The ground-state spin of Fe₈ as a pair of butterflies linked at the bodies

All 8 sites are Fe³⁺ (s = 5/2). H = Σ J Sᵢ·Sⱼ over 12 bonds (model values, cm⁻¹):
J = 60 on 1–5, 2–6
J = 40 on 1–2, 5–6
J = 30 on 1–3, 1–4, 2–3, 2–4, 5–7, 5–8, 6–7, 6–8
Without diagonalizing, which total spin from 0 to 20 has the least energy E(S)? M is the total Sᶻ.

Bounds are rounded outwards (lower ones down, upper ones up). Differences and the percentage come from the printed bounds.

Lieb–Mattis fails on the loop 1–2–3–1, with its 3 antiferromagnetic bonds. A best collinear state turns 3, 4, 5, 6 down and frustrates 1–2, 5–6, for an energy −2750 + 2×500 = −1750 and |M| = 0.

S(A) sums the spins on the sites A, and a ⊗ b → c gives the sizes of two spins and of their sum. In a coupled state Sᵢ acts as gᵢS(A) (projection theorem), with g = 1 at first. Joining A to B adds the energy K times the product S(A)·S(B), where K = Σ J gᵢgⱼ over the bonds between them:
  Align S(1,7) to 5: g = 1/2.
  Align S(2,8) to 5: g = 1/2.
  Align S(3,4) to 5: g = 1/2.
  S(2,8) with S₆, 5 ⊗ 5/2 → 5/2: product (8.75 − 30 − 8.75)/2 = −15, K = 60×(1/2) + 30×(1/2) = 45, energy −675; g scales by (30 − 15)/8.75 = 12/7 and −5/7.
  S(1,7) with S₅, 5 ⊗ 5/2 → 5/2: product (8.75 − 30 − 8.75)/2 = −15, K = 60×(1/2) + 30×(1/2) = 45, energy −675; g scales by (30 − 15)/8.75 = 12/7 and −5/7.
  S(1,5,7) with S(2,6,8), 5/2 ⊗ 5/2 → 5: product (30 − 8.75 − 8.75)/2 = 6.25, K = 40×(6/7)×(6/7) + 40×(−5/7)×(−5/7) + 2×30×(−5/7)×(6/7) = 640/49, energy 4000/49; g scales by 1/2 and 1/2.
  S(1,2,5,6,7,8) with S(3,4), 5 ⊗ 5 → 0: product (0 − 30 − 30)/2 = −30, K = 4×30×(3/7)×(1/2) = 180/7, energy −5400/7.
So min E ≤ −2×675 + 4000/49 − 5400/7 = −99950/49, with S = 0. A matrix-product state certifies E(0) ≤ −2137.1. Any sector with a lower bound above that is out.

Split H − 150M into solvable pieces, whose minima add up to a lower bound. M′ is a piece's own M:
  60 S₁·S₅ is least at 5/2 ⊗ 5/2 → 0: 60×(−8.75) = −525; likewise S₂·S₆
  10 S₁·S(3,4) − 50M′ is least at 5/2 ⊗ 5 → 9/2: 10×(−7) − 50×(9/2) = −295; likewise S₂·S(3,4), S₅·S(7,8) and S₆·S(7,8)
  10 S(1,2,3)² − 50M′ is least at spin 3/2: 10×3.75 − 50×(3/2) = −37.5; likewise S(1,2,4)², S(5,6,7)² and S(5,6,8)²
Bonds in several pieces get their full J: 2×20 = 40 on 1–2; 20 + 10 = 30 on 1–3 (and bonds equivalent by symmetry). The pieces' fields total 3×50 = 150 on every site. Subtract the squares' s(s+1) terms, 1050. The sum is −2×525 − 4×295 − 4×37.5 − 1050 = −3430, so at M = S, E(S) ≥ −3430 + 150S. That reaches −2137.1 at S ≈ 8.62, and excludes S ≥ 9.

A moment bound minimizes ⟨H⟩ requiring only ⟨O†O⟩ ≥ 0 for spin polynomials O of a given degree (at degree 3, scalars and vectors on connected sites), and that S² acts as S(S+1) in the moments used. Optimality adds two facts about a sector's lowest state: ⟨[H, Sᵢ·Sⱼ×Sₖ]⟩ = 0, and ⟨[O, [H, O]]⟩ ≥ 0 for O = Σ c Sᵢ·Sⱼ. Certified bounds on E(S) (costs are for S = 0), with a dash where one wasn't run:
S | multiplets | degree 1 (7 moments, <0.1 s) ≥ | degree 2 (67, <0.1 s) ≥ | + optimality (67, <0.1 s) ≥ | + degree 3 (258, 0.8 s) ≥ | trial ≤
0 | 2666 | −2537.6 | −2160.9 | −2152.8 | −2137.3 | −2137.1
1 | 7700 | −2526.8 | −2151.0 | −2143.4 | −2126.7 | −2125.9
2 | 11,900 | −2505.2 | −2131.0 | – | – | –
3 | 14,875 | −2472.8 | −2100.7 | – | – | –
4 | 16,429 | −2429.6 | −2059.7 | – | – | –
5 | 16,576 | −2375.6 | −2007.4 | – | – | –
6 | 15,520 | −2310.8 | −1943.5 | – | – | –
7 | 13,600 | −2235.2 | −1868.1 | – | – | –
8 | 11,200 | −2148.8 | −1781.0 | – | – | –
The spins not listed are already excluded.

Degree 1 removes none; degree 2 removes S = 2 to 8; optimality removes none; degree 3 removes S = 1. E(0) is enclosed to 0.2 cm⁻¹ (0.0094% of 2137.1). So the ground state has S = 0, as the collinear state suggests. The lowest level of another spin lies between −2131 + 2137.1 = 6.1 and −2125.9 + 2137.3 = 11.4 cm⁻¹ higher.

Uncertified, symmetrized ⟨Sᵢ·Sⱼ⟩ at S = 0 in the last relaxation (trial state in brackets), for one bond of each symmetry class: 1.97 (1.99) on 1–2, −5.73 (−5.74) on 1–3, −7.66 (−7.66) on 1–5.